Delsarte–Yudin and Cohn–Woo three-point bounds for 28 axes on ℝP⁷ with the frame potential (1 − r²)³

N = 28 undirected axes in ℝ⁸ act as classical particles. Two at an angle θ have the distance r = sin θ. The energy E sums (1 − r²)³ over all 378 pairs, and E₀ is its minimum.

Bounds are rounded outwards (lower ones down, upper ones up) after allowing for numerical error, which can move even a round value. The percentages that pairs and triples leave or close come from the printed bounds.

With t = cos²θ, a pair has f(t) = t³. The zonal polynomials of ℝP⁷ are P₁ = (8t − 1)/7, P₂ = (40t² − 20t + 1)/21, P₃ = (896t³ − 840t² + 180t − 5)/231, P₄ = (3840t⁴ − 5376t³ + 2240t² − 280t + 5)/429, … By the addition theorem, each structure factor S_k = 1 + (1/14) Σ_pairs P_k(t) is a sum of squares. For h = Σ c_k P_k,
E = 392 c₀ − 14 h(1) + Σ_pairs (f − h) + 14 Σ_(k≥1) c_k S_k,
so E₀ ≥ 392 c₀ − 14 h(1) if h ≤ f and c₁, c₂, … ≥ 0.

Where should h touch f? The uniform moments are ⟨t^j⟩ = 1/8, 3/80, … If S₁ to S_m vanished, a particle's 27 partners would have Σ t^j = 28⟨t^j⟩ − 1 = 5/2, 1/20, … up to j = m. Rule m, the Gauss or Radau quadrature for these sums, puts w partners at each root t of a polynomial. As f's derivatives are nonnegative, its Hermite interpolant there is an h ≤ f. Each has c_k ≥ 0, and proves E₀ ≥ 14 Σ w f. The last column is the rule's own 1 + Σ w P_(m+1)(t), which no real configuration can make negative. All entries are calculated from the unrounded t and w.
m | polynomial | t (w) | f(t) | lower bound | S_(m+1)
1 | 54t − 5 | 0.093 (27) | 0.0007938 | 0.3000 | 0.35
At m = 2 the rule needs w = −98 at t = 0. Rule 1 has S₃ = 1.6, S₄ = 0.64, S₅ = 1.2, S₆ = 0.98, S₇ = 0.95, and nothing negative up to k = 12, so by duality those degrees add nothing.

The tangent at t = 0.1 is, to 6 decimals,
h = 0.001 + 0.03(t − 0.1)
= −0.002 + 0.03t
= 0.00175 + 0.02625 P₁.
Here f − h = (t − 0.1)² f⁽²⁾(ξ)/2 ≥ 0, h(1) = 0.028 and E₀ ≥ 0.293.

Rule 1 needs equiangular axes with Σ_z (x·z)(z·y) = (7/2) x·y. Among the 26 triangles on a pair, positive minus negative products of cosines would number (3/2)/√t = 4.9295, so 15.4648 would be positive, which isn't an integer. About one particle, each of its partners would see others at azimuthal cosines 0.233 (×15.465), −0.437 (×10.535), so (from the unrounded values) their structure factors on S⁶ would start 0, 0, 0.47, 0.3, 1.79, 1.55.

For three distinct particles x, y, z let u = x·y, v = x·z, p = y·z − uv and q = (1 − u²)(1 − v²). The zonal polynomials of the azimuths about x become Q₀ = 1, Q₁ = p, Q₂ = (7p² − q)/6, Q₃ = (3p³ − pq)/2, Q₄ = (33p⁴ − 18p²q + q²)/16, Q₅ = (143p⁵ − 110p³q + 15pq²)/48, … Averaged over triples, for i, j of the parity of k, M_k[i, j] = 26⟨u^i v^j Q_k⟩ + ⟨u^(i+j) (1 − u²)^k⟩ is positive semidefinite, by the same addition theorem, and the Gram determinant requires q ≥ p². A semidefinite program adds this up to total degree D, and interval arithmetic verifies its bound.
D | moments | nearest shells t (w) with w > 0.06, uncertified | lower bound | seconds
8 | 14 | 0.09 (27) | no gain | 0.2
12 | 33 | 0.09 (27) | no gain | 0.3
16 | 63 | 0.09 (27) | no gain | 1.2
20 | 107 | 0.09 (27) | no gain | 4.6

The best of 1000 numerical descents has, numerically, 5 kinds of site (8 + 8 + 6 + 4 + 2), with t from 0.009 to 0.142. Its verified energy gives 0.3000 ≤ E₀ ≤ 0.3798. Pairs alone leave 21% of the upper bound. Triples close 0% of that at D = 8, 0% at D = 12, 0% at D = 16 and 0% at D = 20, leaving 21%.